The order of the low levels of two electrons on three charges 3/4 (line, R = 4 bohr)

Two electrons move in the continuum around fixed point charges: X(1), X(2) and X(3) lie on a line in that order, with spacing R, where R = 4. In atomic units Ĥ = h₁ + h₂ + 1/r₁₂, with h = −∇²/2 − (3/4)/r_X(1) − (3/4)/r_X(2) − (3/4)/r_X(3). Energies omit the Coulomb energy among the centres, 2·(9/16)/4 + (9/16)/8 = 0.3515625. The point group is D∞h, of whose rotations about the z axis only multiples of 45° are used to sort the states. Levels are numbered 1¹Σg⁺, 2¹Σg⁺, … in each sector. How much of their order can be proved?

Bounds are rounded outwards (lower ones down, upper ones up). Gaps come from the printed numbers.

The states of h below −0.116 are counted by the eigenvalues above 1 of its Birman–Schwinger kernel. Expanding that in 1518 Sturmians, with a bound on the rest, shows that eigenvalue number 32 is at most 0.979, so there are only 31: 6×σg + 5×σu + 4×πu + 2×πg + 2×δg + δu + φu. Gaussian orbitals |i⟩ approximate those, and πg + πu + σg + σu more allow for correlation. Bounds on their residuals prove h ≥ Σ eᵢ|i⟩⟨i| − 0.116(1 − P), where P projects on all 37. These are the main ones used below, with their radius about the centre of charge, their mean inverse distance from each kind of centre (which shows where they sit) and their e:

orbital | √⟨r²⟩ | ⟨1/r_X(1)⟩ | ⟨1/r_X(2)⟩ | e
1σg | 2.61 | 0.30 | 0.67 | −0.6735
1σu | 4.20 | 0.45 | 0.27 | −0.5634
2σg | 4.21 | 0.43 | 0.42 | −0.4888
1πu | 4.42 | 0.21 | 0.29 | −0.3472
4σg | 8.5 | 0.17 | 0.18 | −0.2077

Without repulsion a configuration has its bare energy, the sum of its e. A state with an electron outside P is only known to lie above −0.6735 − 0.116 = −0.7895, a ceiling on every bound from these orbitals. Bazley's projection restores part of the repulsion: by Cauchy–Schwarz, 1/r₁₂ is at least the operator that is (Q r₁₂ Q)⁻¹ on a set Q of configurations and 0 elsewhere, so that replacement lowers every level. Here Q holds all 1369 products, and the true Ĥ in the same space gives upper bounds (27 s). Each gap is relative to the level's distance below the one-electron ion at −0.673.

level | leading configuration (uncertified) | its bare energy | lower | upper | gap
1¹Σg⁺ | (1σg)² 57% | −0.6735 − 0.6735 = −1.3470 | −1.065 | −1.060 | 1.3%
1³Σu⁺ | 1σg 1σu 89% | −0.6735 − 0.5634 = −1.2369 | −1.049 | −1.046 | 0.80%
1¹Σu⁺ | 1σg 1σu 82% | −0.6735 − 0.5634 = −1.2369 | −0.966 | −0.958 | 2.8%
1³Σg⁺ | 1σg 2σg 95% | −0.6735 − 0.4888 = −1.1623 | −0.945 | −0.937 | 3.0%
2¹Σg⁺ | (1σu)² 39% | −0.5634 − 0.5634 = −1.1268 | −0.925 | −0.916 | 3.7%
2³Σu⁺ | 1σu 2σg 86% | −0.5634 − 0.4888 = −1.0522 | −0.878 | −0.872 | 3.0%
1³Πu | 1σg 1πu 81% | −0.6735 − 0.3472 = −1.0207 | −0.822 | −0.819 | 2.1%
3¹Σg⁺ | 1σg 4σg 45% | −0.6735 − 0.2077 = −0.8812 | −0.811 | −0.797 | 11%
1¹Πu | 1σg 1πu 67% | −0.6735 − 0.3472 = −1.0207 | −0.807 | −0.803 | 3.1%

The same calculation puts every other level at −0.794 or above, so exactly 4·1 + 1·2 + 3·3 + 1·6 = 21 states lie lower, counting each level's spin and spatial degeneracy. The proved order is 1¹Σg⁺ < 1³Σu⁺ < 1¹Σu⁺ < 1³Σg⁺ < 2¹Σg⁺ < 2³Σu⁺ < 1³Πu < {3¹Σg⁺, 1¹Πu}, with overlapping enclosures in braces.

Separate Temple–Lehmann bounds with correlated Gaussians narrow 1¹Σg⁺ to [−1.06174105, −1.06173848], 1³Σu⁺ to [−1.04667378, −1.04667252], 1¹Σu⁺ to [−0.96128633, −0.96128286] and 2¹Σg⁺ to [−0.919026, −0.919008].

Where one configuration makes up at least half of both a triplet and a singlet of the same symmetry, the best of these enclosures test Hund's rule. The means are those of the pure configuration in each spin:

configuration | levels | ⟨r₁₂⟩ | ⟨1/r₁₂⟩ | singlet − triplet | lower level
1σg 1σu | 1³Σu⁺, 1¹Σu⁺ | 5.38, 3.72 | 0.214, 0.348 | [0.08538619, 0.08539092] | triplet
1σg 1πu | 1³Πu, 1¹Πu | 5.02, 4.48 | 0.233, 0.288 | [0.012, 0.019] | triplet